Cutting a C₂₂H₁₆ hydrocarbon with four hexagons into fragments: lower bounds in the extended Hubbard model

The molecule is C₂₂H₁₆, with the SMILES C=C1C=CC=CC1=CC1=C2C=CC3=CC=CC=C3C2=CC=C1. Its 22 carbons, numbered in that order, have one π orbital each, and the 25 bonds are 1–2–…–22, 2–7, 9–22, 10–19 and 13–18. The Hamiltonian is H = −t Σ hᵢⱼ + U Σ nᵢ↑nᵢ↓ + V Σ (nᵢ − 1)(nⱼ − 1), where hᵢⱼ = Σσ (c†ᵢσ cⱼσ + h.c.) hops along a bond. Here t = 1, U = 4 and V = 1.5 on the bonds, so energies are in units of t.

We bound E₀, the lowest energy of this finite lattice model with 22 π electrons, using interacting pieces of at most six atoms.

Bounds are rounded outwards (lower ones down, upper ones up, after a tiny safety margin that can shift even round values). Gaps and percentages come from the printed numbers.

From above, the best determinant found, which breaks spin symmetry with |n↑ − n↓| up to 0.79, gives −15.872 and a matrix-product state of bond dimension 300 gives E₀ ≤ −18.201, with a hopping energy of −27.1. For a lower bound, put xᵢ = nᵢ − 1 and qᵢ = xᵢ²/2. Since Σxᵢ = 0, the on-site terms equal 4Σqᵢ. If H is cut into pieces, E₀ is at least the sum of their lowest eigenvalues, each taken over all electron numbers N and spins S (Anderson's bound).

Start with the bonds. Each term is shared equally among those of the 25 pieces that contain it. Like pieces share a row.

piece | how many | N, S | energy ≥
−h₁₂ + 4q₁ + (4/3)q₂ + (3/2)x₁x₂ | 1 | 2, 0 | −1.50001
−h₂₃ + (4/3)q₂ + 2q₃ + (3/2)x₂x₃ | 10 | 2, 0 | −1.91841
−h₂₇ + (4/3)(q₂ + q₇) + (3/2)x₂x₇ | 5 | 2, 0 | −2.08507
−h₃₄ + 2(q₃ + q₄) + (3/2)x₃x₄ | 9 | 2, 0 | −1.76557

So E₀ ≥ −1.50001 − 10×1.91841 − 5×2.08507 − 9×1.76557 = −46.99959. The pieces' ground states disagree: ⟨q₂⟩ is 0.180 in {1, 2} but 0.260 in {2, 7} (the trial state has 0.175). Moving a little of a term to the piece where it contributes the higher energy raises the sum.

The next table tunes the shares, then adds a free-electron piece that spans the whole graph (its minimum is −Σ|one-electron levels|), and then lets overlapping pieces trade terms Sᵢ·Sⱼ, xᵢxⱼ and longer hops that cancel in the sum. A piece that lies inside a larger one is dropped. A linking piece is a bond that those rings miss, with its neighbours if that makes at most six.

pieces | how many | atoms in each | equal | tuned | free piece | trades | gap/hopping energy | seconds
bonds | 25 | 2 | −47.00 | −46.86 | −29.02 | −29.02 | 40% | 5.2
stars (an atom and its neighbours) | 21 | 3–4 | −25.60 | −21.93 | −21.90 | −21.80 | 13% | 9.1
connected triples | 35 | 3 | −28.78 | −25.55 | −23.61 | −23.37 | 19% | 15
hexagons with linking pieces | 7 | 4–6 | −23.96 | −21.93 | −21.04 | −20.77 | 9.5% | 28
connected sets of four | 56 | 4 | −29.21 | −21.63 | −21.61 | −20.66 | 9.1% | 140
bonds with all their neighbours | 24 | 4–6 | −25.57 | −21.19 | −21.18 | −19.97 | 6.5% | 74

For the bonds with all their neighbours, the three steps remove 59%, 0.1% and 16% of the equal shares' gap. The connected sets of four end above the hexagons with linking pieces, although the latter have up to six atoms.

Here is a whole certificate on the hexagons with linking pieces, with the shares from the column “free piece” rounded. A piece's slack is its mean in the trial state less its bound.

piece | copies | N, S | energy ≥ | slack
−h₁₂ − 0.6h₂₃ − 0.5h₂₇ + 4q₁ + 3.7q₂ + 0.2(q₃ + q₇) + 1.5x₁x₂ + 0.8x₂x₃ + 0.9x₂x₇ | 1 | 3, 1/2 or 5, 1/2 | −1.629 | 0.117
−0.4h₂₃ + 0.1h₂₇ − (h₃₄ + h₄₅ + h₅₆) − 0.3h₆₇ + 0.1q₂ + 3.8q₃ + 4(q₄ + q₅) + 3.6q₆ + 0.7(x₂x₃ + x₆x₇) − 0.1x₂x₇ + 1.5(x₃x₄ + x₄x₅ + x₅x₆) | 1 | 6, 0 | −2.887 | 0.140
−0.6h₂₇ − 0.7h₆₇ − 0.8h₇₈ − 0.1h₈₉ + 0.2q₂ + 0.4q₆ + 4q₇ + 2.2q₈ − 0.1q₉ + 0.7x₂x₇ + 0.8x₆x₇ + 1.4x₇x₈ + 0.3x₈x₉ | 1 | 4, 0 or 6, 0 | −1.763 | 0.290
−0.1h₇₈ − 0.7h₈₉ − 0.6(h₉,₁₀ + h₉,₂₂) − 0.2q₇ + 1.8q₈ + 4.1q₉ + 1.1q₁₀ + 0.4q₂₂ + 0.1x₇x₈ + 1.2x₈x₉ + 1.6x₉x₁₀ + 0.9x₉x₂₂ | 1 | 4, 1 or 6, 1 | −1.583 | 0.365
−0.3h₉,₂₂ − 0.1h₁₀,₁₉ − 0.5h₁₉,₂₀ − 0.9h₂₀,₂₁ − h₂₁,₂₂ + 0.2q₁₀ + 2.2q₁₉ + 4(q₂₀ + q₂₁) + 3.6q₂₂ − 0.1x₉x₁₀ + 0.6x₉x₂₂ + 0.7x₁₀x₁₉ + 1.5(x₁₉x₂₀ + x₂₀x₂₁ + x₂₁x₂₂) | 1 | 6, 0 | −2.101 | 0.270
−0.7h₁₀,₁₁ − 0.3h₁₀,₁₉ − 0.9h₁₁,₁₂ − 0.5h₁₂,₁₃ − 0.2h₁₃,₁₈ + 2.7q₁₀ + 4(q₁₁ + q₁₂) + 1.7q₁₃ + 1.5q₁₈ + 1.8q₁₉ + 1.5(x₁₀x₁₁ + x₁₁x₁₂ + x₁₂x₁₃ + x₁₈x₁₉) + 0.8x₁₀x₁₉ + 0.2x₁₃x₁₈ | 1 | 6, 0 | −1.838 | 0.689
−0.6h₁₃,₁₄ − 0.1h₁₃,₁₈ − (h₁₄,₁₅ + h₁₅,₁₆) − 0.9h₁₆,₁₇ − 0.5h₁₇,₁₈ + 2.3q₁₃ + 4(q₁₄ + q₁₅ + q₁₆ + q₁₇) + 2.5q₁₈ + 1.5(x₁₃x₁₄ + x₁₄x₁₅ + x₁₅x₁₆ + x₁₆x₁₇ + x₁₇x₁₈) + 1.3x₁₃x₁₈ | 1 | 6, 0 | −3.093 | 0.376
−0.1(h₇₈ + h₉,₂₂ + h₁₁,₁₂ + h₁₆,₁₇ + h₂₀,₂₁) − 0.2h₈₉ − 0.4(h₉,₁₀ + h₁₃,₁₄) − 0.3h₁₀,₁₁ − 0.6h₁₀,₁₉ − 0.5(h₁₂,₁₃ + h₁₇,₁₈ + h₁₉,₂₀) − 0.7h₁₃,₁₈ − h₁₈,₁₉ | 1 | free | −6.335 | 0.779

So E₀ ≥ −1.629 − 2.887 − 1.763 − 1.583 − 2.101 − 1.838 − 3.093 − 6.335 = −21.229. The slacks add up to 3.026, which is this certificate's gap up to rounding, and 26% of that lies in the free piece. The best entry in the table of all the cuts gives −19.97 ≤ E₀ ≤ −18.201.